Which of these steps are valid? Checking proposed lower bounds for the ¹D energy of Mn¹⁷⁺

In Mn¹⁷⁺, N = 8 electrons move around a fixed nucleus of charge Z = 25. In atomic units their nonrelativistic Hamiltonian is H = Σ h_i + Σ 1/r_ij, with h = −½∇² − Z/r and the second sum over the 28 pairs. We bound E, the lowest energy with total spin S = 0, orbital angular momentum L = 2 and even parity, in the continuum and not just in a basis set. H conserves those and the z components of S and L, so we fix them all. States and levels of H always mean those of this sector. Working is shown rounded, but the final bounds have been verified in interval arithmetic from the exact integrals. Bounds on E are rounded outwards, and other bounds may be too. Some working uses unrounded values, so its last digits may not match, and a number printed as zero may only be small.

Shells and pairs
The levels of h are −Z²/2n², which is −312.5 for the K shell (1s) and −78.125 for the L shell (2s and 2p). Call everything orthogonal to them external, or X. There h ≥ −Z²/18 = −34.7. The lowest occupation of the shells is K²L⁶, with a one-electron energy of −(7/4)Z² = −1093.75. Its only ¹D term comes from the configuration 1s² 2s² 2p⁴. Call it Φ. Here are the hydrogenic pair states, with the mean number of pairs that Φ has in each.
pair | number | ⟨r₁₂⟩ | ⟨1/r₁₂⟩
1s² ¹S | 1 | 0.08750 | 15.62
1s2s ¹S | 1 | 0.2468 | 5.796
1s2s ³S | 3 | 0.2505 | 4.698
1s2p ¹P° | 2 | 0.2043 | 6.497
1s2p ³P° | 6 | 0.2153 | 5.643
2s² ¹S | 1 | 0.3386 | 3.760
2s2p ¹P° | 2 | 0.2691 | 4.785
2s2p ³P° | 6 | 0.3563 | 3.320
2p² ¹S | 1/3 | 0.2733 | 5.420
2p² ³P | 3 | 0.2888 | 4.102
2p² ¹D | 8/3 | 0.2826 | 4.629
The pairs 2s² ¹S and 2p² ¹S have the same symmetry. The element between them is 0.07551 for r₁₂.

The upper bound
Summed over the pairs, the repulsion is 15.62 + 5.796 + 3·4.698 + 2·6.497 + 6·5.643 + 3.760 + 2·4.785 + 6·3.320 + (1/3)·5.420 + 3·4.102 + (8/3)·4.629 = 142.1, so the hydrogenic state has the energy −951.7. With Z − q in place of Z in its orbitals, it has −(7/4)(Z² − q²) + 5.683(Z − q). That is least at q = 1.62, and gives E ≤ −956.2. Hydrogenic orbitals with the separate charges 24.6 for 1s, 23.1 for 2s and 21.7 for 2p, made orthogonal in order of n, give E ≤ −958.9.

A valid lower bound to start from
Bazley's inequality says that 1/r₁₂ ≥ Π(Π r₁₂ Π)⁻¹Π for any projector Π on pair states. For each pair we may choose Π according to where the other electrons are, since that commutes with everything that acts on the pair. Take Π to project on the KK, KL or LL pair states, whichever makes the number of K electrons 2. The resulting Hamiltonian conserves the occupation of the shells. With two K electrons, each pair within the K and L shells keeps a repulsion of 1/⟨r₁₂⟩. The exception is 2s² ¹S with 2p² ¹S, whose 2 × 2 matrix has to be inverted. That gives them 3.147 and 3.899, with −0.8696 between them. All other pairs keep nothing.

Φ keeps a repulsion of 11.43 + 4.052 + 3·3.993 + 2·4.894 + 6·4.646 + 3.147 + 2·3.717 + 6·2.807 + (1/3)·3.899 + 3·3.463 + (8/3)·3.539 = 113.7, which gives an energy of −980.1. Each other occupation that occurs in the sector has a floor under its energy.
occupation | one-electron energy ≥ | lowest term | repulsion kept | floor
K²L⁵X | −1050.3 | 1s² 2s² 2p³ ²D° | 87.6 | −962.8
K²L⁴X² | −1006.9 | 1s² 2s² 2p² with 1s² 2p⁴ ³P | 65.0 | −942.0
Of the remaining occupations that symmetry doesn't rule out, K²L³X³ has the lowest floor, −917.6.
So −980.1 ≤ E ≤ −958.9. Here, as exercises, are some proposals for other steps that a proof might take. We set them knowing the answers, and any of them may be wrong on purpose. An operator inequality has to hold in every state, so one test function can refute it, but only an argument can confirm it.

Proposal 1
Let the pair state ψ = 1s² ¹S keep more, at the price of an attraction in every other pair state: 1/r₁₂ ≥ 15.2|ψ⟩⟨ψ| − κ(1 − |ψ⟩⟨ψ|), with κ = 100.
Check: This gives up 15.62 − 15.2 = 0.425 in ψ. Test it on f = [1 + c(r₁₂ − ⟨r₁₂⟩)]ψ, which keeps the electrons further apart and has ⟨ψ|f⟩ = 1. With u = ⟨r₁₂⟩⟨1/r₁₂⟩ − 1 = 0.367, its repulsion is ⟨1/r₁₂⟩ − 2cu + c²u⟨r₁₂⟩, and its weight outside ψ is c² times the variance of r₁₂, which is 0.00194. At the worst c, 1.62, we find that ψ must give up at least 0.367²/(0.367·0.0875 + 100·0.00194) = 0.595. So the step is false. For a sufficient condition, the Schur complement shows that it is enough to give up 1/(1/Δ + κ/σ²), where Δ = ⟨1/r₁₂⟩ − 1/⟨r₁₂⟩ = 4.20 and σ² = 173 is the variance of 1/r₁₂. That comes to 1.22, so the step becomes valid with 14.4 in place of 15.2.

Proposal 2
Remove the angles, with 1/r₁₂ ≥ 0.7/√(r₁² + r₂²).
Check: The mean of 1/r₁₂ over directions is 1/max(r₁, r₂), which has the sum 148 in Φ. But the inequality has to hold in every direction. With the electrons on opposite sides at the same radius r, it needs 1/2r ≥ 0.7/(√2 r). That is the worst case, since r₁₂ ≤ r₁ + r₂ ≤ √2 √(r₁² + r₂²). So the step is valid, but it keeps less than 0.7·148 = 103 in Φ.

Proposal 3
Keep part of the repulsion in all the other pair states too. With ψ = 2p² ¹S, V = 1/r₁₂ and Q = 1 − |ψ⟩⟨ψ|, use V ≥ 3.4|ψ⟩⟨ψ| + 0.2QVQ.
Check: Bazley's loss Δ = 5.420 − 1/0.2733 = 1.76 is a Schur complement: it is what the coupling QVψ costs when all of QVQ is there to resist it. With only 0.8 of QVQ left, the cost is Δ/0.8 = 2.20, and it is reached by f = [1 + c(r₁₂ − ⟨r₁₂⟩)]ψ with c = 1/(0.8⟨r₁₂⟩) = 4.57. So ψ can keep up to 3.219, and the step is false.

Proposal 4
Use the screened 2p orbitals of charge 21.7, with projector p, in place of the hydrogenic ones. For l = 1, bound the one-electron operator by h ≥ −78.13p − 43(1 − p).
Check: In the screened orbital itself ⟨h⟩ = −76.76, so no harm shows there. But h couples it to other orbitals. Its squared overlap with the true 2p is [4·21.7·25/46.7²]⁵ = 0.9753. In the true orbital the left side is −78.12, and the right side is −78.13·0.9753 − 43·0.0247 = −77.26. So the step is false. To find a valid coefficient, note that h + 43 has one negative level with l = 1, and that the next level of h is −34.72. So the mean of its inverse in the screened orbital is at most G = −0.9753/35.12 + 0.0247/8.28 = −0.02478. Since that is negative, h + 43 ≥ p/G. Any coefficient of p up to −43 + 1/G = −83.36 is therefore valid.

Proposal 5
Carry our bound over to the same term of Zn²²⁺ by scaling, which gives −980.1·(30/25)² = −1411.4.
Check: With lengths in units of 1/Z, H/Z² is a fixed one-electron operator plus 1/Z times the repulsion. So E/Z² can only fall as Z rises, and a lower bound on it carries over to smaller charges only. A trial state for Zn²²⁺, with the charges 29.6 for 1s, 28.1 for 2s and 26.7 for 2p, made orthogonal in order of n, has the energy −1411.7. So the step is false.

Proposal 6
Use Onsager's inequality, Σ 1/r_ij ≥ Σ (w∗σ)(r_i) − ½∫σ(w∗σ) − Nw(0)/2 for any charge σ, with w(r) = 1/r for r > 0.059, and (3 − r²/0.059²)/0.118 within.
Check: This w is at most 1/r. The argument also needs the w-energy of the electrons minus σ to be nonnegative, so the Fourier transform of w must be nonnegative. This w is the potential of a charged ball, with the transform (4π/k²)·3(sin u − u cos u)/u³, where u = 0.059k. That is negative at k = 102, so the argument is false.